Relaxation rate of a kinetically constrained spin chain

In equilibrium the sites of an infinite chain independently hold 0 or 1, with probabilities 1/2 and 1/2. Site i is redrawn at rate 1 in the surroundings 0·01, 0·10, 0·11, 1·10, 1·11 (the dot is site i), and is frozen otherwise. Bound the generator's gap Δ.

All bounds are rounded outwards (lower ones down, upper ones up). The percentage width comes from the printed bounds, as does the percentage after “at least”, which is rounded down.

Minus the generator is H = Σhᵢ, where hᵢ = g(1 − average over site i), and the rate g depends on the context, which is written with a dot for that site. A site with 11 on its right is always mobile, so that string can spread to free any site, and only constants are invariant.

On 2 free sites (in parentheses) between fixed ones, the nonzero blocks of H are
0(00,01,11)01 (and 1 more with this spectrum): [[1,−1,0], [−1,2,−1], [0,−1,1]]/2, eigenvalues 0, 1/2, 3/2
0(00,01,10,11)10 (and 1 more with this spectrum): [[2,−1,−1,0], [−1,2,0,−1], [−1,0,2,−1], [0,−1,−1,2]]/2, eigenvalues 0, 1 (×2), 2
0(01,11)00 (and 1 more with this spectrum): [[1,−1], [−1,1]]/2, eigenvalues 0, 1
1(00,01,10,11)10 (and 1 more with this spectrum): [[1,−1,0,0], [−1,2,0,−1], [0,0,1,−1], [0,−1,−1,2]]/2, characteristic polynomial x(x − 1)(2x² − 4x + 1), eigenvalues 0, (2 − √2)/2, 1, (2 + √2)/2

On 3 free sites, the slowest blocks of H are
1(000,001,011,100,101,111)01: [[1,−1,0,0,0,0], [−1,2,−1,0,0,0], [0,−1,2,0,0,−1], [0,0,0,1,−1,0], [0,0,0,−1,2,−1], [0,0,−1,0,−1,2]]/2, characteristic polynomial x(2x − 1)(x − 1)(2x − 3)(4x² − 8x + 1), eigenvalues 0, (2 − √3)/2, 1/2, 1, 3/2, …
1(000,001,010,011,100,101,110,111)10 (and 1 more with this spectrum): [[2,−1,−1,0,0,0,0,0], [−1,2,0,−1,0,0,0,0], [−1,0,3,−1,0,0,−1,0], [0,−1,−1,3,0,0,0,−1], [0,0,0,0,1,−1,0,0], [0,0,0,0,−1,2,0,−1], [0,0,−1,0,0,0,2,−1], [0,0,0,−1,0,−1,−1,3]]/2, characteristic polynomial x(x − 1)(2x − 3)(8x⁵ − 52x⁴ + 120x³ − 118x² + 46x − 5), eigenvalues 0, 0.173, 0.587, 1, 1.26, …
1(001,011,101,111)00: [[1,−1,0,0], [−1,2,0,−1], [0,0,1,−1], [0,−1,−1,2]]/2, characteristic polynomial x(x − 1)(2x² − 4x + 1), eigenvalues 0, (2 − √2)/2, 1, (2 + √2)/2

Upper bounds. A test function Σₓe^(ikx)uₓ gives Δ ≤ f/S, its Dirichlet form over its variance, per site. Below, [w] is 1 where the string w occurs and 0 elsewhere. For u = [10] at k = π, f sums probability × rate × |change|² over one direction of each move that contributes: 0(1→0)01 1/16 × 1/2 × 1; 1(1→0)1 1/8 × 1/2 × 1. S is the Fourier sum of the covariances at all distances. The best few distinct bounds from each length of string, with k the best multiple of π/2 or π/3 for each u:
u | mean | covariance at distance 0, 1, … | k | S | f | Δ ≤
[0] | 1/2 | 1/4 | 0 | 1/4 | 5/32 | 5/8
[00] | 1/4 | 3/16, 1/16 | 0 | 5/16 | 3/16 | 3/5
[10] | 1/4 | 3/16, −1/16 | π | 5/16 | 3/32 | 3/10
[000] | 1/8 | 7/64, 3/64, 1/64 | 0 | 15/64 | 7/64 | 7/15
[100] | 1/8 | 7/64, −1/64, −1/64 | π/2 | 9/64 | 3/64 | 1/3
[0000] | 1/16 | 15/256, 7/256, 3/256, 1/256 | 0 | 37/256 | 7/128 | 14/37
[00000] | 1/32 | 31/1024, 15/1024, 7/1024, 3/1024, … | 0 | 83/1024 | 7/256 | 28/83
[000000] | 1/64 | 63/4096, 31/4096, 15/4096, 7/4096, … | 0 | 177/4096 | 7/512 | 56/177
Optimizing u on 2, 3, 7, 9 sites (2, 4, 64, 256 parameters, 0.6 s) gives Δ ≤ 0.279, 0.139, 0.122, 0.1199 at k = π.

Lower bounds. Let εₘ be the least nonzero level of m consecutive terms with the worst fixed boundary. Terms more than 2 apart commute, so their products are ≥ 0, and ‖h‖ ≤ 1. Squaring the block and adding its translates, as Knabe did, then gives Δ ≥ (mεₘ − 2²)/(m − 2), which no length below makes positive. More flexibly, a semidefinite program makes Σᵢⱼhᵢhⱼ/(m − |i − j|) − γΣhᵢ/m + Y⊗1 − 1⊗Y ≥ 0 on the block, where Y acts on the excited states of m − 1 terms, within each class of strings that they connect. Over all translates Y cancels and only distant products are missing, so H² ≥ γH and Δ ≥ γ.
m | largest matrix | εₘ ≥ | that boundary | unknowns in Y | γ | seconds
3 | 8 | 0.1339 | 1…01 | 32 | fails (≈ −0.20) | 0.04
4 | 16 | 0.0947 | 1…01 | 158 | fails (≈ −0.029) | 0.07
5 | 32 | 0.1033 | 1…01 | 694 | 0.0992 | 0.4
6 | 64 | 0.1040 | 1…01 | 2902 | 0.1115 | 8
7 | 128 | 0.1066 | 1…01 | – | not run | 0.08
8 | 256 | 0.1077 | 1…01 | – | not run | 0.3

What mattered at m = 5. Each version of that inequality is limited by a worst block state (uncertified), whose products at distance 0, 1, … add up to about the best γ, in units of its energy. With Y = 0 it has 16, 5, 48, 5, 26% of its energy on successive terms, whereas Y forces equal shares.
version | % of its energy in the leading contexts | products by distance | γ
Y = 0 | 0·01: 73, 0·11: 16, 0·10: 5, 1·11: 4, the rest: 2 | 1.000, −0.189, −1.084, 0.014, 0.047 | none
no products beyond distance 2 | 0·01: 66, 0·11: 17, 0·10: 16, the rest: 1 | 1.000, −0.078, −1.015 | none
full | 0·01: 36, 1·11: 27, 0·10: 16, 0·11: 14, the rest: 7 | 1.0000, −0.5379, −0.4051, 0.0222, 0.0201 | 0.0992

So 0.1115 ≤ Δ ≤ 0.1199, a width of 7.0% of the upper bound. The level ε₈ ≤ 0.1078, with 3, 9, 12, 12, 17, 21, 17, 9% of its energy on successive terms, lies at least 3.3% below Δ: the ends put it inside the bulk gap.